Nucleation of superconductivity at a surface in a reversing magnetic field

The linearized Ginzburg–Landau operator H = −∂²/∂x² + (−i∂/∂y − A(x))² acts in the continuum half-plane, with ∂ψ/∂x = ½ψ at x = 0. The field B = A′ is −2 for 0 < x < 1, 0 for 1 < x < 3 and 1 for x > 3, and A(0) = 0. Enclose E, the bottom of the spectrum.

Bounds are rounded outwards (lower ones down, upper ones up), and the least values of G and the parabolas' minima are rounded down. Gaps come from the printed numbers.

Here A = −2x, −2 and x − 5 in turn. For ψ = e^(iky)f(x), the potential for f is (A − k)², with lowest level E(k).

From above, take f = 5 + 4x − x² on 0 < x < 5, and 0 elsewhere.
x | ∫f² | ∫f′² | ∫Af² | ∫A²f²
0 to 1 | 226/5 | 28/3 | −259/5 | 2568/35
1 to 3 | 752/5 | 8/3 | −1504/5 | 3008/5
3 to 5 | 272/5 | 104/3 | −1168/15 | 4224/35
The best k is ⟨A⟩ ≈ −1.72187, with energy 0.1867 + 3.1826 − 2.9648 + 0.0500 (the last from the boundary), so E ≤ 0.455.

At k = −1.8, for any continuous F, expanding ∫(f′ + Ff)² ≥ 0 bounds E(k) by the least of G = F′ − F² + (A + 1.8)².
x | F | G | least
0 to 0.25 | −0.5 − 0.84x | 2.15 − 8.04x + 3.2944x² | 0.345
0.25 to 0.5 | −0.75 + 0.16x | 2.8375 − 6.96x + 3.9744x² | 0.351
0.5 to 0.75 | −0.95 + 0.56x | 2.8975 − 6.136x + 3.6864x² | 0.369
0.75 to 1 | −0.95 + 0.56x | 2.8975 − 6.136x + 3.6864x² | 0.344
1 to 1.25 | −0.83 + 0.44x | −0.2089 + 0.7304x − 0.1936x² | 0.327
1.25 to 1.5 | −0.73 + 0.36x | −0.1329 + 0.5256x − 0.1296x² | 0.321
1.5 to 1.75 | −0.67 + 0.32x | −0.0889 + 0.4288x − 0.1024x² | 0.323
1.75 to 2 | −0.67 + 0.32x | −0.0889 + 0.4288x − 0.1024x² | 0.347
2 to 2.25 | −0.67 + 0.32x | −0.0889 + 0.4288x − 0.1024x² | 0.357
2.25 to 2.5 | −0.67 + 0.32x | −0.0889 + 0.4288x − 0.1024x² | 0.343
2.5 to 2.75 | −0.77 + 0.36x | −0.1929 + 0.5544x − 0.1296x² | 0.351
2.75 to 3 | −0.88 + 0.4x | −0.3344 + 0.704x − 0.16x² | 0.337
3 to 3.25 | −1.24 + 0.52x | 9.2224 − 5.1104x + 0.7296x² | 0.320
3.25 to 3.5 | −1.5 + 0.6x | 8.59 − 4.6x + 0.64x² | 0.330
3.5 to 3.75 | −1.5 + 0.6x | 8.59 − 4.6x + 0.64x² | 0.324
3.75 to 4 | −1.5 + 0.6x | 8.59 − 4.6x + 0.64x² | 0.340
above 4 | −2.7 + 0.9x | 3.85 − 1.54x + 0.19x² | 0.729
The boundary term has the right sign, as F(0) = −0.5 ≥ −0.5, so E(−1.8) ≥ 0.320, against an uncertified estimate of 0.402.

Outside −4.5 ≤ k ≤ 2.5, |A − k| ≥ 2.5 for 0 ≤ x ≤ 3. Any zero of A − k then has 2.5 magnetic lengths of uniform field on each side. Cut out with Neumann ends, that oscillator starts above 0.98|B|, and the potential is higher everywhere else, so E(k) ≥ 0.98. In between, E(k) − k² is a minimum of functions linear in k, so it's concave and lies above its chords. Fine step potentials bound E(k) at each node:
k | E(k) ≥ | parabola below E back to the last node (rounded) | its minimum
−4.5 | 7.089 | – | –
−2.3 | 0.612 | k² + 3.8559k + 4.1906 | 0.612 at −2.3
−1.8 | 0.402 | k² + 3.6800k + 3.7860 | 0.400 at −1.84
−1.6 | 0.431 | k² + 3.5450k + 3.5430 | 0.401 at −1.77
−1 | 0.785 | k² + 3.1900k + 2.9750 | 0.430 at −1.60
−0.2 | 0.992 | k² + 1.4588k + 1.2438 | 0.711 at −0.73
0.7 | 0.999 | k² − 0.49222k + 0.85356 | 0.792 at 0.25
1.6 | 0.999 | k² − 2.3000k + 2.1190 | 0.796 at 1.15
2.5 | 0.999 | k² − 4.1000k + 4.9990 | 0.796 at 2.05
The weakest stretch, −2.3 to −1.8, gives E ≥ 0.400.

Finite elements at k = −1.797 give E ≤ 0.402310. Adding nodes where the bound is weakest, with each E(k) bounded to five places:
nodes | weakest k | lower | gap/max abs(B) | seconds
2 | −0.57 | −8.4 | 4.4 | 0.5
4 | −1.85 | 0.06 | 0.17 | 0.8
7 | −1.64 | 0.376 | 0.013 | 1
11 | −1.81 | 0.402216 | 4.7e-5 | 2
12 | −1.79 | 0.402239 | 3.6e-5 | 3
With 12 nodes, the parabolas stay above the unrounded upper bound outside [−1.82, −1.76], so any minimizing k lies there.

At k = −1.797, ⟨x⟩ ≈ 2.18, ⟨(A − k)²⟩ ≈ 0.159 and E″ ≈ 1.6, and the regions hold 0.1217, 0.6680 and 0.2103 of the state (uncertified). The band dips at least 0.597 below the bulk Landau level 1.